# Squares that vanish on the high-spin state: the three half-filled orbitals of CCl at 1.85 Å, taken as a quartet

CCl, with its nuclei 1.85 Å apart along z. We keep 3 electrons in 3 localized ROHF/cc-pVDZ orbitals of the quartet, and freeze the other 20. Half filled in the mean field: 1 = σ*(C–Cl), 2 = px(C), 3 = py(C).

H = Σ h_pq E_pq + ½ Σ (pq|rs) (E_pq E_rs − δ_qr E_ps), where E_pq = a†_p↑ a_q↑ + a†_p↓ a_q↓. It is defined by these rounded integrals, in millihartree, with h_pq = h_qp and (pq|rs) = (qp|rs) = (rs|pq). Any others are zero.
h11 = −1568, h22 = −1393, h33 = −1393
(11|11) = 563, (11|22) = 514, (11|33) = 514, (22|22) = 577, (22|33) = 519, (33|33) = 577
(12|12) = 74, (13|13) = 74, (23|23) = 29

Proved bounds are rounded outwards. Means, estimates and other approximate numbers below are rounded one at a time, so a list of them can miss its exact total in the last digit, and one that shows as zero may just be small.

The determinant |↑↑↑⟩, with every spin up, is the only one with its spin, so it is an exact eigenstate. Its energy is E₀ = −1568 − 1393 − 1393 + 514 + 514 + 519 − 74 − 74 − 29 = −2984. Is it the lowest state of 3 electrons, and by how much? The aim is to decide that by writing H − E₀ as a sum of squares |A|² = A†A with nothing left over.

Let E be the lowest energy. Diagonalizing in floating point puts it below E₀, so first prove that.

## A trial state

H is small enough to diagonalize numerically, so we use the ground state and its energy to choose a short trial state, allowing up to seven configurations and 26 determinants in all. For an upper bound, mix these configurations, where |2↑0⟩ means a†_1↑ a†_1↓ a†_2↑ acting on the vacuum, and so on:
φ1 = |2↑0⟩
φ2 = |0↑2⟩
The determinant |2↑0⟩ has the energy −2·1568 − 1393 + 563 + 2·514 − 74 = −3012. By the Slater–Condon rules, the lower triangle of ⟨φi|H + 3012|φj⟩ is
φ1: 0
φ2: 74, 419
Take ψ = 20 φ1 − 3 φ2. Then ⟨ψ|H + 3012|ψ⟩ = −5109 and ⟨ψ|ψ⟩ = 409, so E ≤ −3012 − 5109/409 ≤ −3024.4.

That is at least 40.4 below E₀, so the high-spin state isn't the ground state, and something must be left over. The same squares will then bound how much lower the other spins can be.

## Which squares can appear

The squares must add up to zero in this state, so each A must annihilate it. Write E12 for E_pq with p = 1 and q = 2, n1 = E11 and T12 = E12 + E21. The state has no singlet pair to remove and no room to add one, so P_pp = a_p↓ a_p↑ and P_pq = a_q↓ a_p↑ + a_p↓ a_q↑ annihilate it, and so do their adjoints. No electron can move either, so E_pq − δ_pq annihilates it too. Operators that remove a triplet pair don't, so the repulsion of triplet pairs has to be disposed of in some other way. Between the pairs pq and rs it is (pr|qs) − (ps|qr), with the lower triangle
12: 440
13: 0, 440
23: 0, 0, 490

## Cancelling the triplet repulsion

Each electron has two partners, so for any symmetric matrix λ we may subtract λ(1) + λ(2) from the repulsion of every pair if we add 2 λ to h. With three orbitals, λ has just as many elements as the triplet matrix, and cancels it exactly. The diagonal needs λ_pp + λ_qq = (pp|qq) − (pq|pq), and the rest λ_pq = (pq|rr) − (pr|rq), where r is the third orbital:
λ11 = 195, λ22 = 245, λ33 = 245

What remains is H − E₀ = Σ M_xy P_x†P_y + f. Between the pairs pq and rs, M is half of (pr|qs) + (ps|qr) for the shifted repulsion:
P11: 173
P22: 74, 87
P33: 74, 29, 87
P12: 0, 0, 0, 74
P13: 0, 0, 0, 0, 74
P23: 0, 0, 0, 0, 0, 29
The one-electron part f vanishes in the high-spin state. With its highest level taken as zero, it is
f = 275 − 275 n1

## Paying for the one-electron part

Let N_s = Σ |P_pp|² + ½ Σ_{p<q} |P_pq|² count the singlet pairs. It equals (3.75 − S(S + 1))/2 for total spin S, and so does the same sum for the adjoints. Call the margin of a matrix the largest γ for which its quadratic form is still a sum of squares after subtracting γ N_s. It is the lowest eigenvalue between normalized pairs, which we round down and check exactly. M has the margin 36, but f favours pairing the electrons in its lowest eigenvectors, and has to be paid for first.

The squares of the adjoints supply one-electron terms. For different p, q and r,
P_pp P_pp† − P_pp† P_pp = 1 − n_p
P_pq P_pq† − P_pq† P_pq = 2 − n_p − n_q
P_pq P_pp† − P_pp† P_pq = −E_pq
P_rq P_rp† − P_rp† P_rq = −E_pq
So look for a symmetric Q with Σ Q_xy (P_y P_x† − P_x† P_y) = f, up to a multiple of the fixed number of electrons. Then what remains is Σ Q_xy P_y P_x† + Σ (M − Q)_xy P_x†P_y. The simplest solution pays for each level with its own P_pp, and for each hop with the P_pp of the lower of its two orbitals:
Q(P11, P11) = 275
Q has the margin 0 and M − Q has −144.2, so H − E₀ ≥ −144.2 N_s.

There are more unknowns than equations, so the other pairs can share the load. A numerical search for the largest total margin reaches about −32.8 (computed, not proved), and its rounded Q is
Q(P11, P11) = 201, Q(P22, P22) = 16, Q(P33, P33) = 16, Q(P12, P12) = 90, Q(P13, P13) = 90, Q(P11, P22) = 57, Q(P11, P33) = 57, Q(P22, P33) = 16
Q has the margin −0.3 and M − Q has −33, so H − E₀ ≥ −33.3 N_s.

## Result

So it is proved that the ground state of this Hamiltonian lies between 40.4 and 50 below the high-spin state, and that each spin obeys the bound in the table.
The last column comes from diagonalizing in floating point, and isn't part of the proof.

| S | N_s | lower bound on its energy minus E₀ | computed |
| --- | --- | --- | --- |
| 1/2 | 1.5 | −49.95 | −40.7 |

# The same method for the three half-filled orbitals of CCl at 2.20 Å, taken as a quartet

CCl, with its nuclei 2.20 Å apart along z. We keep 3 electrons in 3 localized ROHF/cc-pVDZ orbitals of the quartet, and freeze the other 20. Half filled in the mean field: 1 = σ*(C–Cl), 2 = px(C), 3 = py(C).

H = Σ h_pq E_pq + ½ Σ (pq|rs) (E_pq E_rs − δ_qr E_ps), where E_pq = a†_p↑ a_q↑ + a†_p↓ a_q↓. It is defined by these rounded integrals, in millihartree, with h_pq = h_qp and (pq|rs) = (qp|rs) = (rs|pq). Any others are zero.
h11 = −1149, h22 = −1241, h33 = −1241
(11|11) = 433, (11|22) = 321, (11|33) = 321, (22|22) = 582, (22|33) = 523, (33|33) = 582
(12|12) = 23, (13|13) = 23, (23|23) = 29

The determinant |↑↑↑⟩, with every spin up, is the only one with its spin, so it is an exact eigenstate. Its energy is E₀ = −1149 − 1241 − 1241 + 321 + 321 + 523 − 23 − 23 − 29 = −2541. Is it the lowest state of 3 electrons, and by how much? The aim is to decide that by writing H − E₀ as a sum of squares |A|² = A†A with nothing left over.

Diagonalizing in floating point finds no lower state, so try to prove that there is none.

## Which squares can appear

The state has no singlet pair to remove and no room to add one, so P_pp = a_p↓ a_p↑ and P_pq = a_q↓ a_p↑ + a_p↓ a_q↑ annihilate it, and so do their adjoints. Operators that remove a triplet pair don't, so the repulsion of triplet pairs has to be disposed of in some other way. Between the pairs pq and rs it is (pr|qs) − (ps|qr), with the lower triangle
12: 298
13: 0, 298
23: 0, 0, 494

## Cancelling the triplet repulsion

Each electron has two partners, so for any symmetric matrix λ we may subtract λ(1) + λ(2) from the repulsion of every pair if we add 2 λ to h. The diagonal needs λ_pp + λ_qq = (pp|qq) − (pq|pq), and the rest λ_pq = (pq|rr) − (pr|rq), where r is the third orbital:
λ11 = 51, λ22 = 247, λ33 = 247

What remains is H − E₀ = Σ M_xy P_x†P_y + f. Between the pairs pq and rs, M is half of (pr|qs) + (ps|qr) for the shifted repulsion:
P11: 331
P22: 23, 88
P33: 23, 29, 88
P12: 0, 0, 0, 23
P13: 0, 0, 0, 0, 23
P23: 0, 0, 0, 0, 0, 29
The one-electron part f vanishes in the high-spin state. With its highest level taken as zero, it is
f = 300 − 300 n1

## Paying for the one-electron part

Let N_s = Σ |P_pp|² + ½ Σ_{p<q} |P_pq|² count the singlet pairs. It equals (3.75 − S(S + 1))/2 for total spin S, and so does the same sum for the adjoints. M has the margin 46, but f favours pairing the electrons in its lowest eigenvectors, and has to be paid for first.

The simplest solution pays for each level with its own P_pp, and for each hop with the P_pp of the lower of its two orbitals:
Q(P11, P11) = 300
Q has the margin 0 and M − Q has 20, so H − E₀ ≥ 20 N_s.

A numerical search for the largest total margin reaches about 34.9 (computed, not proved), and its rounded Q is
Q(P11, P11) = 296, Q(P22, P22) = 2, Q(P33, P33) = 2, Q(P12, P12) = 6, Q(P13, P13) = 6, Q(P11, P22) = 20, Q(P11, P33) = 20, Q(P22, P33) = 1
Q has the margin 0 and M − Q has 34, so H − E₀ ≥ 34 N_s.

## Result

So it is proved that the multiplet with S = 3/2 is the only ground state of this Hamiltonian, as Hund's first rule would suggest, with the energy −2541 exactly, and that every other spin lies above it by at least the amount in the table. Only these orbitals take part, and they were optimized for one spin, so this doesn't settle the molecule's own spin.
The last column comes from diagonalizing in floating point, and isn't part of the proof.

| S | N_s | lower bound on its energy minus E₀ | computed |
| --- | --- | --- | --- |
| 1/2 | 1.5 | 51 | 52.5 |

# The same method for the three half-filled orbitals of CCl at 3.20 Å, taken as a quartet

CCl, with its nuclei 3.20 Å apart along z. We keep 3 electrons in 3 localized ROHF/cc-pVDZ orbitals of the quartet, and freeze the other 20. Half filled in the mean field: 1 = pz(Cl), 2 = px(C), 3 = py(C).

H = Σ h_pq E_pq + ½ Σ (pq|rs) (E_pq E_rs − δ_qr E_ps), where E_pq = a†_p↑ a_q↑ + a†_p↓ a_q↓. It is defined by these rounded integrals, in millihartree, with h_pq = h_qp and (pq|rs) = (qp|rs) = (rs|pq). Any others are zero.
h11 = −911, h22 = −1097, h33 = −1097
(11|11) = 538, (11|22) = 170, (11|33) = 170, (22|22) = 580, (22|33) = 521, (33|33) = 580
(12|12) = 1, (13|13) = 1, (23|23) = 29

The determinant |↑↑↑⟩, with every spin up, is the only one with its spin, so it is an exact eigenstate. Its energy is E₀ = −911 − 1097 − 1097 + 170 + 170 + 521 − 1 − 1 − 29 = −2275. Is it the lowest state of 3 electrons, and by how much? The aim is to decide that by writing H − E₀ as a sum of squares |A|² = A†A with nothing left over.

Diagonalizing in floating point finds no lower state, so try to prove that there is none.

## Which squares can appear

The state has no singlet pair to remove and no room to add one, so P_pp = a_p↓ a_p↑ and P_pq = a_q↓ a_p↑ + a_p↓ a_q↑ annihilate it, and so do their adjoints. Operators that remove a triplet pair don't, so the repulsion of triplet pairs has to be disposed of in some other way. Between the pairs pq and rs it is (pr|qs) − (ps|qr), with the lower triangle
12: 169
13: 0, 169
23: 0, 0, 492

## Cancelling the triplet repulsion

Each electron has two partners, so for any symmetric matrix λ we may subtract λ(1) + λ(2) from the repulsion of every pair if we add 2 λ to h. The diagonal needs λ_pp + λ_qq = (pp|qq) − (pq|pq), and the rest λ_pq = (pq|rr) − (pr|rq), where r is the third orbital:
λ11 = −77, λ22 = 246, λ33 = 246

What remains is H − E₀ = Σ M_xy P_x†P_y + f. Between the pairs pq and rs, M is half of (pr|qs) + (ps|qr) for the shifted repulsion:
P11: 692
P22: 1, 88
P33: 1, 29, 88
P12: 0, 0, 0, 1
P13: 0, 0, 0, 0, 1
P23: 0, 0, 0, 0, 0, 29
The one-electron part f vanishes in the high-spin state. With its highest level taken as zero, it is
f = 460 − 460 n1

## Paying for the one-electron part

Let N_s = Σ |P_pp|² + ½ Σ_{p<q} |P_pq|² count the singlet pairs. It equals (3.75 − S(S + 1))/2 for total spin S, and so does the same sum for the adjoints. M has the margin 2, but f favours pairing the electrons in its lowest eigenvectors, and has to be paid for first.

The simplest solution pays for each level with its own P_pp, and for each hop with the P_pp of the lower of its two orbitals:
Q(P11, P11) = 460
Q has the margin 0 and M − Q has 2, so H − E₀ ≥ 2 N_s.

A numerical search for the largest total margin reaches about 2.0 (computed, not proved), and its rounded Q gains nothing over the simplest solution, so we keep the simplest one.

## Result

So it is proved that the multiplet with S = 3/2 is the only ground state of this Hamiltonian, as Hund's first rule would suggest, with the energy −2275 exactly, and that every other spin lies above it by at least the amount in the table. Only these orbitals take part, and they were optimized for one spin, so this doesn't settle the molecule's own spin.
The last column comes from diagonalizing in floating point, and isn't part of the proof.

| S | N_s | lower bound on its energy minus E₀ | computed |
| --- | --- | --- | --- |
| 1/2 | 1.5 | 3 | 3.0 |